Ising model on the fcc lattice, with J₁, J₄, J₅ and h

The infinite fcc lattice consists of the integer points (x, y, z) with x + y + z even, with metric R² = x² + y² + z². Each site has a spin σ = ±1, and H = Σ J σᵢσⱼ − Σ h σᵢ, counting each pair once, with couplings labelled by symmetry class.

class | R² | example | pairs per site
1 | 2 | (0,0,0) to (1,1,0) | 6
4 | 8 | (0,0,0) to (2,2,0) | 6
5 | 10 | (0,0,0) to (3,1,0) | 12

Bound the ground-state energy per site, E₀, for (J₁, J₄, J₅, h) = (4, 1, 1, 2), (−3, −1, 1, 1), (3, −1, 1, 1), (3, −3, −1, 9), (3, 2, 1, 57), (3, 1, 1, 51), (−3, 1, −1, 6), (20, 2, −1, 246) and (12, 11, −3, 26).

With spatial averages M = ⟨σ⟩ and C = ⟨σᵢσⱼ⟩, the energy per site is E = 6J₁C₁ + 6J₄C₄ + 12J₅C₅ − hM. An inequality that holds in every state of a small cluster can be averaged over all the cluster's symmetry images. That makes it a linear constraint on these moments in any configuration, periodic or not. Below, a, b, c, … are the values on a cluster's sites, in order, and brackets give the classes of their pairs. Each step adds a constraint that the last optimum violates, and minimizes E again. The steps were picked from a wider search, with the final certificate known.

For (4, 1, 1, 2), E = −2M + 24C₁ + 6C₄ + 12C₅. Term by term, E ≥ −44 at the moments (M, C₁, C₄, C₅) = (1, −1, −1, −1).
On the pair a (0,0,0), b (3,1,0) [in class 5], L₁ = ⟨(1−a)(1−b)⟩ = 1 − 2M + C₅ ≥ 0. It was −2 at the last optimum; now linear programming gives E ≥ −42 at (0, −1, −1, −1).
On the equilateral triangle a (0,0,0), b (1,1,0), c (1,0,1) [all pairs in class 1], ⟨(a+b+c)²⟩ = 3 + 6C₁ ≥ 1, as the sum is odd, so L₂ = 1 + 3C₁ ≥ 0. It was −2; now E ≥ −26 at (0, −1/3, −1, −1).
On (0,0,0), (3,1,0), (1,3,0) [bc in class 4; ab, ac in 5], (a+b+c)² ≥ 1 gives L₃ = 1 + C₄ + 2C₅ ≥ 0. It was −2; now E ≥ −15 at (1/2, −1/3, −1, 0).
On (2,0,0), (0,2,0), (0,0,2) [all pairs in class 4], (a+b+c)² ≥ 1 gives L₄ = 1 + 3C₄ ≥ 0. It was −2; now E ≥ −44/3 at (1/3, −1/3, −1/3, −1/3).
On the regular tetrahedron a (0,0,0), b (1,1,0), c (1,0,1), d (0,1,1) [all pairs in class 1], ⟨(a+b+c+d−1)²⟩ = 5 − 8M + 12C₁ ≥ 1, so L₅ = 1 − 2M + 3C₁ ≥ 0. It was −2/3; now E ≥ −14 at (0, −1/3, −1/3, −1/3).
The certificate is E + 14 = 7L₂ + 6L₃ + L₅, in which no term is negative. From above, a search of periodic cells suggests σ = −1 only where 2x + z ≡ 0, 1 mod 4 (4-site cell, chalcopyrite-like order). Per cell 16 of 24, 16 of 24 and 32 of 48 pairs are antiparallel, which matches the optimum, so E₀ = −14.
Relative to the ordering energy (a uniformly random configuration’s energy minus this one’s), 14, the gap went 214%, 200%, 86%, 7.1%, 4.8%, 0, and dropping one constraint reopens it to 100% (L₂), 57% (L₃) or 4.8% (L₅). For general couplings the multipliers are (4J₁ − h)/2 on L₂, 6J₅ on L₃, 2J₄ − 2J₅ on L₄ and h/2 on L₅. Varying J₅ alone, the proof holds for 0 ≤ J₅ ≤ 1.

For (−3, −1, 1, 1), E = −M − 18C₁ − 6C₄ + 12C₅. With L₁ to L₅, E ≥ −36 at (0, 1, 1, −1).
On (1,−1,0), (0,0,0), (3,1,0) [ab in 1; ac in 4; bc in 5], (b+c−a)² ≥ 1 gives L₆ = 1 − C₁ − C₄ + C₅ ≥ 0. It was −2; now E ≥ −61/3 at (1/3, 1, −1/3, −1/3).
On (0,0,0), (1,1,0), (2,2,0) [ab, bc in 1; ac in 4], (a−b+c)² ≥ 1 gives L₇ = 1 − 2C₁ + C₄ ≥ 0. It was −4/3; now E ≥ −61/4 at (1/4, 1/2, 0, −1/2).
On a (0,0,0), b (1,1,0), c (3,1,0), d (0,2,0) [ab, bd in 1; ad, bc in a further class 2, with R² = 4; ac, cd in 5], ⟨(a−b+c+d−1)²⟩ = 5 − 4M − 4C₁ + 4C₅ ≥ 1, so L₈ = 1 − M − C₁ + C₅ ≥ 0. It was −1/4; now E ≥ −15 at (0, 1/2, 0, −1/2).
The certificate is E + 15 = (1/2)L₃ + 10L₆ + (7/2)L₇ + L₈. Take σ = −1 only where x + y − z ≡ 0, 2 mod 8 (4-site cell). Per cell 6 of 24, 12 of 24 and 36 of 48 pairs are antiparallel, which matches the optimum, so E₀ = −15.
Relative to the ordering energy, 15, the gap went 140%, 36%, 1.7%, 0, and dropping one constraint reopens it to 4.4% (L₃), 133% (L₆), 31% (L₇) or 1.7% (L₈). The simpler choice of σ = +1 everywhere has moments (1, 1, 1, 1), so the certificate's nonzero term is L₃ = 4, and it lies (1/2)·4 = 2 above the lower bound.

For (3, −1, 1, 1), E = −M + 18C₁ − 6C₄ + 12C₅. With L₁ to L₈, E ≥ −56/3 at (0, −1/3, 5/9, −7/9).
On (0,0,0), (3,1,0), (0,1,1) [ac in 1; ab, bc in 5], (a+b+c)² ≥ 1 gives L₉ = 1 + C₁ + 2C₅ ≥ 0. It was −8/9; now E ≥ −16 at (0, −1/3, 1, −1/3).
The certificate is E + 16 = (7/2)L₂ + (1/2)L₅ + 6L₉ + 6(1 − C₄). Take σ = −1 only where y ≡ 0 mod 2 (2-site cell, L1₀ order). Per cell 8 of 12, 0 of 12 and 16 of 24 pairs are antiparallel, which matches the optimum, so E₀ = −16.
Relative to the ordering energy, 16, the gap went 17%, 0, and dropping one constraint reopens it to 44% (L₂), 2.1% (L₅) or 17% (L₉). As C₅ = −1/3 − (1/6)L₂ + (1/2)L₉, any configuration within ε of E₀ has −1/3 − (1/21)ε ≤ C₅ ≤ −1/3 + (1/12)ε.

For (3, −3, −1, 9), E = −9M + 18C₁ − 18C₄ − 12C₅. With L₁ to L₉, E ≥ −36 at (0, −1/3, 1, 1).
On the sites of L₆, (a+b−c)² ≥ 1 gives L₁₀ = 1 + C₁ − C₄ − C₅ ≥ 0. It was −4/3; now E ≥ −45/2 at (1/2, 0, 1, 0).
The certificate is E + 45/2 = (15/4)L₁ + (3/4)L₅ + (63/4)L₁₀ + (9/4)(1 − C₄). Take σ = −1 only at (0,0,0), with periods (2,0,0), (0,2,0), (0,0,2) (4-site cell, L1₂ order). Per cell 12 of 24, 0 of 24 and 24 of 48 pairs are antiparallel, which matches the optimum, so E₀ = −45/2.
Relative to the ordering energy, 45/2, the gap went 60%, 0, and dropping one constraint reopens it to 11% (L₁), 2.2% (L₅) or 60% (L₁₀). As C₅ = −(1/2)L₁ + (1/2)L₅ − (3/2)L₁₀ + (3/2)(1 − C₄), any configuration within ε of E₀ has −(2/15)ε ≤ C₅ ≤ (2/3)ε.

For (3, 2, 1, 57), E = −57M + 18C₁ + 12C₄ + 12C₅. With L₁ to L₁₀, E ≥ −43 at (1, 1/3, −1/3, 1).
On (0,0,0), (1,1,0) [in class 1], L₁₁ = ⟨(1−a)(1−b)⟩ = 1 − 2M + C₁ ≥ 0. It was −2/3; now E ≥ −65/2 at (1/2, 0, −1/3, 0).
On (0,0,0), (2,2,0) [in class 4], L₁₂ = ⟨(1−a)(1−b)⟩ = 1 − 2M + C₄ ≥ 0. It was −1/3; now E ≥ −29 at (1/3, −1/9, −1/3, −1/3).
On the regular tetrahedron a (0,0,0), b (2,2,0), c (2,0,2), d (0,2,2) [all pairs in class 4], ⟨(a+b+c+d−1)²⟩ = 5 − 8M + 12C₄ ≥ 1, so L₁₃ = 1 − 2M + 3C₄ ≥ 0. It was −2/3; now E ≥ −57/2 at (1/2, 0, 0, 0).
On a (2,0,0), b (1,1,0), c (0,2,0), d (1,0,1), e (0,1,1), f (0,0,2), g (2,2,2), add these lines, whose means follow the arrows:
  g − 3(a + c + f) − 4(b + d + e) → −20M
  2(bd + be + de) + ab + ad + bc + ce + df + ef → 12C₁
  ac + af + cf → 3C₄
  ae + bf + cd − (bg + dg + eg) → 0, in a further class 3, with R² = 6
Over 2⁷ states the least sum is −9, so L₁₄ = 9 − 20M + 12C₁ + 3C₄ ≥ 0. It was −1; now E ≥ −136/5 at (2/5, −1/15, −1/15, −1/5).
On a (1,1,−2), b (0,0,0), c (3,1,0), d (2,2,0), e (1,3,0), f (1,0,1), g (0,1,1), add:
  d − 3(b + c + e) − 4(a + f + g) → −20M
  2fg + bf + bg → 4C₁
  ac + ae + ce → 3C₄
  2(af + ag) + bc + be + cg + ef → 8C₅
  ab + cf + eg − (ad + df + dg) → 0, in class 3
Over 2⁷ states the least sum is −9, so L₁₅ = 9 − 20M + 4C₁ + 3C₄ + 8C₅ ≥ 0. It was −16/15; now E ≥ −26 at (1/2, 1/12, 0, 1/12).
The certificate is E + 26 = 3L₁₂ + (1/2)L₁₃ + L₁₄ + (3/2)L₁₅. Take σ = −1 only at (0,0,0), (0,3,1), (1,1,2), (1,2,3), with periods (2,0,0), (0,4,0), (0,0,4) (16-site cell). Per cell 44 of 96, 48 of 96 and 88 of 192 pairs are antiparallel, which matches the optimum, so E₀ = −26.
Relative to the ordering energy, 26, the gap went 65%, 25%, 12%, 9.6%, 4.6%, 0, and dropping one constraint reopens it to 2.6% (L₁₂), 1.3% (L₁₃), 3.8% (L₁₄) or 4.6% (L₁₅). The simpler choice of σ = −1 only where 2y − z ≡ 0, 3 mod 8 (8-site cell) has moments (1/2, 1/12, 0, 1/6), so the certificate's nonzero term is L₁₅ = 2/3, and it lies (3/2)·(2/3) = 1 above the lower bound.

For (3, 1, 1, 51), E = −51M + 18C₁ + 6C₄ + 12C₅. With L₁ to L₁₅, E ≥ −47/2 at (1/2, 0, 1/3, 0).
The certificate is E + 47/2 = (21/4)L₁ + (1/4)L₅ + (37/32)L₁₄ + (27/32)L₁₅. Take σ = −1 only where 2x + z ≡ 0 mod 4 (4-site cell, D0₂₂ order). Per cell 12 of 24, 8 of 24 and 24 of 48 pairs are antiparallel, which matches the optimum, so E₀ = −47/2.
Relative to the ordering energy, 47/2, dropping one constraint reopens the gap to 0.71% (L₅), 2.1% (L₁₄) or 3.8% (L₁₅). Dropping just L₁ costs nothing. The simpler choice of σ = −1 only where x − z ≡ 0 mod 3 (3-site cell) has moments (1/3, −1/9, −1/9, 1/9), so the certificate's nonzero terms are L₁ = 4/9, L₁₄ = 2/3 and L₁₅ = 22/9, and it lies (21/4)·(4/9) + (37/32)·(2/3) + (27/32)·(22/9) = 31/6 above the lower bound.

For (−3, 1, −1, 6), E = −6M − 18C₁ + 6C₄ − 12C₅. With L₁ to L₁₅, E ≥ −30 at (1, 1, 1, 1).
The certificate is E + 30 = 6L₇ + 6(1 − M) + 6(1 − C₁) + 12(1 − C₅). Take σ = +1 everywhere. Per cell 0 of 6, 0 of 6 and 0 of 12 pairs are antiparallel, which matches the optimum, so E₀ = −30.
Relative to the ordering energy, 30, dropping one constraint reopens the gap to 10% (L₇). For general couplings the multipliers are 6J₄ on L₇, h on (1 − M), −6J₁ − 12J₄ on (1 − C₁) and −12J₅ on (1 − C₅). Varying J₅ alone, the proof holds for J₅ ≤ 0.

For (20, 2, −1, 246), E = −246M + 120C₁ + 12C₄ − 12C₅. With L₁ to L₁₅, E ≥ −666/5 at (3/5, 1/5, 1/5, 1).
On the sites of L₉, (a−b+c)² ≥ 1 gives L₁₆ = 1 + C₁ − 2C₅ ≥ 0. It was −4/5; now E ≥ −642/5 at (3/5, 1/5, 1/5, 3/5).
On a (0,0,0), b (2,0,0), c (1,1,0), d (1,3,0), e (1,0,1) [ac, ae, bc, be, ce in 1; ab, cd in 2; ad, bd, de in 5], ⟨(a+b+c−d+e−2)²⟩ = 9 − 12M + 10C₁ − 6C₅ ≥ 1, so L₁₇ = 4 − 6M + 5C₁ − 3C₅ ≥ 0. It was −2/5; now E ≥ −634/5 at (3/5, 1/5, 1/5, 7/15).
On a cluster of 17 sites, optimized weights (not listed), checked on all 2¹⁷ states, give L₁₈ = 57 − 100M + 63C₁ + 20C₄ − 36C₅ ≥ 0. It was −16/5; now E ≥ −1138/9 at (7/9, 5/9, 5/9, 19/27).
The certificate is E + 1138/9 = (299/3)L₁₁ + (88/9)L₁₂ + (8/3)L₁₇ + (1/9)L₁₈. Take σ = −1 only at (0,0,0), with periods (2,0,0), (1,3,0), (1,0,3) (9-site cell). Per cell 12 of 54, 12 of 54 and 16 of 108 pairs are antiparallel, which matches the optimum, so E₀ = −1138/9.
Relative to the ordering energy, 1138/9, the gap went 5.3%, 1.5%, 0.28%, 0, and dropping one constraint reopens it to 8.4% (L₁₁), 1.3% (L₁₂), 0.28% (L₁₇) or 0.28% (L₁₈). The simpler choice of σ = +1 everywhere has moments (1, 1, 1, 1), so the certificate's nonzero term is L₁₈ = 4, and it lies (1/9)·4 = 4/9 above the lower bound.

For (12, 11, −3, 26), E = −26M + 72C₁ + 66C₄ − 36C₅. With L₁ to L₁₈, E ≥ −58 at (0, −1/3, −1/3, 1/3).
On the sites of L₁₇, ⟨(a+b+c−d+e)²⟩ = 5 + 10C₁ − 6C₅ ≥ 1, so L₁₉ = 2 + 5C₁ − 3C₅ ≥ 0. It was −2/3; now E ≥ −50 at (0, −1/3, −1/3, 1/9).
On a cluster of 19 sites, optimized weights (not listed), checked on all 2¹⁹ states, give L₂₀ = 11 + 36C₁ + 9C₄ − 18C₅ ≥ 0. It was −6; now E ≥ −38 at (0, −1/3, −1/3, −2/9).
The certificate is E + 38 = 3L₄ + 13L₁₃ + 2L₂₀. Take σ = −1 only at (0,0,−2), (0,1,−1), (0,0,0), (2,0,0), (3,1,0), (1,0,1), (1,2,1), (0,3,1), (1,1,2), (3,1,2), (0,2,2), (1,0,3), (3,0,3), (0,3,3), (1,1,4), (0,1,5), with periods (4,0,0), (0,4,0), (2,2,4) (32-site cell). Per cell 116 of 192, 128 of 192 and 192 of 384 pairs are antiparallel, and the moments are (0, −5/24, −1/3, 0), so −38 ≤ E₀ ≤ −37. The gap, 2·(1/2) = 1, comes from L₂₀ = 1/2. The search did not close it.
Relative to the ordering energy, 37, the gap went 57%, 35%, 2.7%, and dropping one constraint widens it to 19% (L₄), 26% (L₁₃) or 35% (L₂₀). The simpler choice of σ = −1 only at (1,0,−1), (0,0,0), (0,2,0), (2,2,0), (−1,0,1), (1,0,1), (−1,2,1), (1,−1,2), (1,1,2), (2,2,2), (0,1,3), (0,0,4), with periods (3,3,0), (3,0,3), (0,3,3) (27-site cell) has moments (1/9, −17/81, −17/81, 5/81), so the certificate's nonzero terms are L₄ = 10/27, L₁₃ = 4/27 and L₂₀ = 4/9, and it lies 3·(10/27) + 13·(4/27) + 2·(4/9) = 106/27 above the lower bound.

The searches whose results were kept took 6 s.